Weighted clusters for the transverse-field Ising antiferromagnet on the stacked square-kagome lattice, J = (1, 1, 1, 1), h = 1.2

Spins 1/2 with Pauli matrices X, Y, Z sit on the infinite stacked square-kagome lattice (identical layers directly above each other). Its 3D cell has six sites (A1, A2, B1 to B4), and B2(0,1,0) is B2 shifted by (0,1,0) cells. Each cell's 18 bonds form four symmetry classes:
class 1, J₁ = 1: A1–B1, A1–B2(0,1,0), A1–B3, A1–B4(0,1,0), A2–B1(−1,0,0), A2–B2(−1,0,0), A2–B3, A2–B4 (in a layer, making sheets)
class 2, J₂ = 1: B1–B2, B1–B3, B2–B4, B3–B4 (in a layer, making squares)
class 3, J₃ = 1: A1–A1(0,0,1), A2–A2(0,0,1) (between layers, making chains)
class 4, J₄ = 1: B1–B1(0,0,1), B2–B2(0,0,1), B3–B3(0,0,1), B4–B4(0,0,1) (between layers, making chains)
H = Σ J ZᵢZⱼ − h Σ Xᵢ counts each bond once, with h = 1.2. Bound the ground-state energy per site, e.

Bounds are rounded outwards (lower ones down, upper ones up). Gaps and percentages come from the printed numbers.

Let z₁, z₂, z₃, z₄ be the means of ⟨ZZ⟩ over each class and x(A), x(B) those of ⟨X⟩ over each letter's sites. Then e = (4/3)z₁ + (2/3)z₂ + (1/3)z₃ + (2/3)z₄ − 0.4 x(A) − 0.8 x(B). A site's X term anticommutes with its half of its bonds, of norm 3 at an A site and 3 at a B site. Their squares add, so e ≥ −(1/3)√(1.2² + 3²) − (2/3)√(1.2² + 3²) ≥ −3.2311.

Any state bounds e from above. These repeat a unit along the given cell vectors, perhaps with commuting or disjoint gates on top, so that interval arithmetic can evaluate them on the infinite lattice.
optimized unit | repeated by | e ≤
twelve unentangled spins | (1,0,0) (0,1,0) (0,0,2) | −1.9322
twelve spins with 36 commuting gates exp(−iθSᶻSᶻ), one a bond, in local axes | (1,0,0) (0,1,0) (0,0,2) | −1.9483
one 12-site cluster | (1,0,0) (0,1,0) (0,0,2) | −1.9431
one 12-site cluster joined by three 4-site gates | (1,0,0) (0,1,0) (0,0,2) | −1.9510

For Anderson's cluster bound, spread one cell's total couplings, 8 for z₁, 4 for z₂, 2 for z₃, 4 for z₄, −2.4 for x(A) and −4.8 for x(B), over the matching terms in a cluster, to make an operator W. Averaged over its symmetry copies, ⟨W⟩ = 6e in the ground state, so e ≥ λ/6 for its lowest eigenvalue λ. The weights can be tuned, and other terms added with weights that cancel over equivalent places, since neither changes that average. These are five of 34 clusters tried with tuned weights, each the best trade-off of bound and simplicity in its size range, except III, picked as a weaker contrast:
I, A1 with four of its six neighbours and two further sites: A1, B1, B3, A1(0,0,1), A1(0,0,−1), B1(0,0,1), B1(0,0,−1)
II, a triangle with six of its twelve neighbours: A1, B1, B3, A1(0,0,1), A1(0,0,−1), B1(0,0,1), B1(0,0,−1), B3(0,0,1), B3(0,0,−1)
III, a class-3 bond with eight of its ten neighbours: A1, A1(0,0,1), B1, B3, B1(0,0,1), B2(0,1,0), B3(0,0,1), B4(0,1,0), B2(0,1,1), B4(0,1,1)
IV, a triangle with six of its twelve neighbours and two further sites: A1, B1, B3, A1(0,0,1), A1(0,0,−1), A1(0,0,2), A1(0,0,−2), B1(0,0,1), B1(0,0,−1), B3(0,0,1), B3(0,0,−1)
V, a triangle with eight of its twelve neighbours and two further sites: A1, B1, B3, B2(0,1,0), B4(0,1,0), A1(0,0,1), A1(0,0,−1), B1(0,0,1), B1(0,0,−1), B3(0,0,1), B3(0,0,−1), A1(0,0,2), A1(0,0,−2)

The table has certified lower bounds on e, with the number of free weights in brackets. The gap is from a row's best bound to the best trial state's energy, relative to that energy's magnitude, 1.9510.
cluster | sites | bonds by class | equal weights | tuned weights | added pair terms | added three-site terms | gap | seconds
I | 7 | 4+1+2+2 | −2.5259 | −2.0358 (5) | −2.0237 (15) | −2.0182 (52) | 3.4% | 0.8
II | 9 | 6+3+2+4 | −2.0342 | −2.0151 (4) | −2.0150 (11) | −2.0149 (49) | 3.3% | 1
III | 10 | 8+4+1+4 | −2.0610 | none free | none free | none free | 5.6% | 0.1
IV | 11 | 6+3+4+4 | −2.0423 | −2.0055 (6) | −2.0037 (24) | −2.0019 (135) | 2.6% | 44
V | 13 | 8+4+4+4 | −2.0882 | −2.0017 (9) | −1.9967 (37) | not run | 2.3% | 17
On V, tuned weights close 63% of the gap from −2.0882 and added pair terms 3.6%. The 9 sites of II beat the 10 of III by 0.0461.

Number the sites of IV from 1 to 11. Each row's terms share its weight evenly.
for | terms | equal weight | mean in a ground state of that W | tuned weight
z₁ | 1–2, 1–3 | 8/3 | −0.471 | 5
z₁ | 4–8, 4–10, 5–9, 5–11 | 16/3 | −0.446 | 3
z₂ | 2–3 | 4/3 | −0.026 | 2.5
z₂ | 8–10, 9–11 | 8/3 | −0.060 | 1.5
z₃ | 1–4, 1–5 | 1 | −0.819 | 1.6
z₃ | 4–6, 5–7 | 1 | −0.626 | 0.4
z₄ | 2–8, 2–9, 3–10, 3–11 | 4 | −0.701 | 4
x(A) | 1 | −0.48 | 0.379 | −1.2
x(A) | 4, 5 | −0.96 | 0.412 | −1.1
x(A) | 6, 7 | −0.96 | 0.763 | −0.1
x(B) | 2, 3 | −1.6 | 0.527 | −3
x(B) | 8, 9, 10, 11 | −3.2 | 0.631 | −1.8
Equal weights let x(A) be 0.379 on site 1 but 0.763 on the equivalent site 6. Tuning gives these two terms the weights −1.2 and −0.050, and both means become 0.512 in a mixture of the tuned W's lowest states. With these rounded weights, interval Cholesky factorization proves W ≥ −12.0333, so e ≥ −2.0056. The table's −2.0055 comes from a separate certificate, with the weights tuned to seven decimals.

That optimum still tells apart operators that the lattice makes equivalent. Added terms equalize the set below, the best of up to four tried, using one of the 18 further free weights.
added terms | mean beforehand | weight
Z₂Z₆, Z₃Z₆, Z₂Z₇, Z₃Z₇ | −0.317 | 0.48
Z₄Z₉, Z₄Z₁₁, Z₅Z₈, Z₅Z₁₀ | −0.336 | −0.48
The twelve earlier weights are now 4.99, 3.01, 2.69, 1.31, 1.63, 0.37, 4, −1.22, −1.03, −0.15, −3.13, −1.67. With this rounding, W ≥ −12.0285, so e ≥ −2.0048, a gain of 0.0008. The table's −2.0037 comes from a separate certificate, with all 24 free weights tuned to seven decimals.

The best lower bound is the table's entry for V with added pair terms, whose certificate isn't printed. So −1.9967 ≤ e ≤ −1.9510, which is 0.0188 to 0.0645 below the unentangled state's −1.9322.
uncertified mean | optimum of cluster V | best trial state | difference × coefficient in e
z₁ | −0.3405 | −0.7650 | −0.5660
z₂ | −0.2585 | 0.5915 | 0.5667
z₃ | −0.7667 | −0.9416 | −0.0583
z₄ | −0.7165 | −0.6768 | 0.0265
x(A) | 0.4741 | 0.2386 | 0.0942
x(B) | 0.5593 | 0.5810 | −0.0174
The last column adds up to 0.0457, which is cluster V's gap.

Retuning cluster IV, without added terms, at other values of h gives these bounds, beside some of its uncertified means:
h | e ≥ | x(A) | x(B)
0.45 | −1.7116 | 0.16 | 0.23
0.7 | −1.7804 | 0.27 | 0.37
0.95 | −1.8800 | 0.40 | 0.48
1.45 | −2.1525 | 0.61 | 0.63
1.7 | −2.3175 | 0.69 | 0.69
2.2 | −2.6909 | 0.80 | 0.79
Used as a trial state at another h, the original ground state has energy e + (−(1/3)x(A) − (2/3)x(B))(h − 1.2), which can't be below that row's bound. Since e ≤ −1.9510, h = 1.7 gives (1/3)x(A) + (2/3)x(B) ≤ (−2.3175 + 1.9510)/(−0.5) ≤ 0.733 and h = 0.7 gives (1/3)x(A) + (2/3)x(B) ≥ (−1.7804 + 1.9510)/0.5 ≥ 0.341.